A sum of squares for free fermions on an open chain of four sites

The c are fermion operators, and n = c†c. There are N particles. Enclose the lowest eigenvalue E₀ of
  (a) H = n₂ + n₃ − (c†₁c₂ + c†₂c₃ + c†₃c₄ + h.c.); N = 2
  (b) H = −n₂ − n₃ − (c†₁c₂ + c†₂c₃ + c†₃c₄ + h.c.); N = 2
  (c) H = −(3c†₁c₂ + c†₂c₃ + 3c†₃c₄ + h.c.); N = 2

Bounds are rounded outwards (lower ones down, upper ones up). Unless stated otherwise, percentages come from the rounded numbers as printed.

(a) The aim is to write the energy as a constant plus squares A†A, whose means cannot be negative. H is unchanged by complex conjugation and the site permutation (1 4)(2 3). Average the ground state over the group that these generate, and write ≃ between operators that then have equal means. Then H ≃ 2n₂ − 4c†₁c₂ − 2c†₂c₃. Take
  A₁ = 3c₁ − 5c₂ + 2c₃
    A₁†A₁ = 9n₁ + 25n₂ + 4n₃ − (15c†₁c₂ − 6c†₁c₃ + 10c†₂c₃ + h.c.) ≃ 9n₁ + 29n₂ − 30c†₁c₂ + 12c†₁c₃ − 20c†₂c₃
  A₂ = c†₂ + 2c†₃ + 3c†₄
    A₂†A₂ = 14 − n₂ − 4n₃ − 9n₄ − (2c†₂c₃ + 3c†₂c₄ + 6c†₃c₄ + h.c.) ≃ 14 − 9n₁ − 5n₂ − 12c†₁c₂ − 6c†₁c₃ − 4c†₂c₃
  (Σn − 2) ≃ −2 + 2n₁ + 2n₂, whose mean is 0
Let W = 13A₁†A₁ + 25A₂†A₂ + 54(Σn − 2), and compare it with the energy term by term:
operator | coefficient in W | in 180H
c†₁c₂ | 13·(−30) + 25·(−12) = −690 | −720
c†₂c₃ | 13·(−20) + 25·(−4) = −360 | −360
n₂ | 13·29 + 25·(−5) + 54·2 = 360 | 360
n₁ | 13·9 + 25·(−9) + 54·2 = 0 | 0
c†₁c₃ | 13·12 + 25·(−6) = 6 | 0
1 | 25·14 + 54·(−2) = 242 | 0
So 180H ≃ W − 242 − 30c†₁c₂ − 6c†₁c₃. As ⟨W⟩ ≥ 0 and products of n's have means in [0, 1] and the other terms in [−½, ½], E₀ ≥ (−242 − 15 − 3)/180 = −13/9 ≥ −1.4445.

For an upper bound, take the state (unnormalized; a ket lists its sites' occupations, and its own creation operators stand in the order of those sites):
  |1100⟩ + 2|1010⟩ + 3|1001⟩ + |0110⟩ + 2|0101⟩ + |0011⟩ on sites 1, 2, 3 and 4, with ⟨c†₁c₂⟩ = ⟨c†₃c₄⟩ = 2/5, ⟨c†₂c₃⟩ = 1/5, ⟨n₂⟩ = ⟨n₃⟩ = 3/10
This gives −4·(2/5) − 2·(1/5) = −2 from the hopping and 2·(3/10) = 3/5 from the site terms. So ⟨H⟩ = −7/5 = −1.4.

Hence −1.4445 ≤ E₀ ≤ −1.4, a gap of 2.2% of the energy that the trial state gains by hopping (2). Numerically (uncertified) E₀ ≈ −1.4142, so the lower bound has 68% of the slack. Of the unrounded lower bound's slack in the ground state, in shares rounded to add up, the squares in turn hold 1%, 12%, and the leftover terms 87%.

(b) Average as before. Then H ≃ −2n₂ − 4c†₁c₂ − 2c†₂c₃. Take
  A₁ = 3c₁ − 2c₂ + c₃
    A₁†A₁ = 9n₁ + 4n₂ + n₃ − (6c†₁c₂ − 3c†₁c₃ + 2c†₂c₃ + h.c.) ≃ 9n₁ + 5n₂ − 12c†₁c₂ + 6c†₁c₃ − 4c†₂c₃
  A₂ = 2c†₂ + 5c†₃ + 3c†₄
    A₂†A₂ = 38 − 4n₂ − 25n₃ − 9n₄ − (10c†₂c₃ + 6c†₂c₄ + 15c†₃c₄ + h.c.) ≃ 38 − 9n₁ − 29n₂ − 30c†₁c₂ − 12c†₁c₃ − 20c†₂c₃
  (Σn − 2) ≃ −2 + 2n₁ + 2n₂, whose mean is 0
Let W = 25A₁†A₁ + 13A₂†A₂ − 54(Σn − 2):
operator | in W | in 180H
c†₁c₂ | 25·(−12) + 13·(−30) = −690 | −720
c†₂c₃ | 25·(−4) + 13·(−20) = −360 | −360
n₂ | 25·5 + 13·(−29) − 54·2 = −360 | −360
n₁ | 25·9 + 13·(−9) − 54·2 = 0 | 0
c†₁c₃ | 25·6 + 13·(−12) = −6 | 0
1 | 13·38 − 54·(−2) = 602 | 0
So 180H ≃ W − 602 − 30c†₁c₂ + 6c†₁c₃. Thus E₀ ≥ (−602 − 15 − 3)/180 = −31/9 ≥ −3.4445.

For an upper bound, take the state:
  |1100⟩ + 2|1010⟩ + |1001⟩ + 3|0110⟩ + 2|0101⟩ + |0011⟩ on sites 1, 2, 3 and 4, with ⟨c†₁c₂⟩ = ⟨c†₃c₄⟩ = 2/5, ⟨c†₂c₃⟩ = 1/5, ⟨n₂⟩ = ⟨n₃⟩ = 7/10
This gives −4·(2/5) − 2·(1/5) = −2 from the hopping and −2·(7/10) = −7/5 from the site terms. So ⟨H⟩ = −17/5 = −3.4.

Hence −3.4445 ≤ E₀ ≤ −3.4, a gap of 2.2% of the energy that the trial state gains by hopping (2). Numerically E₀ ≈ −3.4142, so the lower bound has 68% of the slack. The squares hold 12%, 1%, and the leftover terms 87%.

(c) Average as before. Then H ≃ −12c†₁c₂ − 2c†₂c₃. Take
  A₁ = c₂ − 6c₃ + 6c₄
    A₁†A₁ = n₂ + 36n₃ + 36n₄ − (6c†₂c₃ − 6c†₂c₄ + 36c†₃c₄ + h.c.) ≃ 36n₁ + 37n₂ − 72c†₁c₂ + 12c†₁c₃ − 12c†₂c₃
  A₂ = 6c†₁ + 6c†₂ + c†₃
    A₂†A₂ = 73 − 36n₁ − 36n₂ − n₃ − (36c†₁c₂ + 6c†₁c₃ + 6c†₂c₃ + h.c.) ≃ 73 − 36n₁ − 37n₂ − 72c†₁c₂ − 12c†₁c₃ − 12c†₂c₃
Let W = A₁†A₁ + A₂†A₂:
operator | in W | in 12H
c†₁c₂ | −72 − 72 = −144 | −144
c†₂c₃ | −12 − 12 = −24 | −24
n₂ | 37 − 37 = 0 | 0
c†₁c₃ | 12 − 12 = 0 | 0
n₁ | 36 − 36 = 0 | 0
1 | 73 | 0
So 12H ≃ W − 73. As ⟨W⟩ ≥ 0, E₀ ≥ −73/12 ≥ −6.0834.

For an upper bound, take the state:
  |1100⟩ + 5|1010⟩ + 5|1001⟩ + 5|0110⟩ + 5|0101⟩ + |0011⟩ on sites 1, 2, 3 and 4, with ⟨c†₁c₂⟩ = ⟨c†₃c₄⟩ = 25/51, ⟨c†₂c₃⟩ = 5/51
This gives −12·(25/51) − 2·(5/51) = −310/51 from the hopping. So ⟨H⟩ = −310/51 ≤ −6.0784.

Hence −6.0834 ≤ E₀ ≤ −6.0784, a gap of 0.082% of the energy that the trial state gains by hopping (6.078). Numerically E₀ ≈ −6.08276, so the upper bound has 87% of the slack. The squares hold 50%, 50%.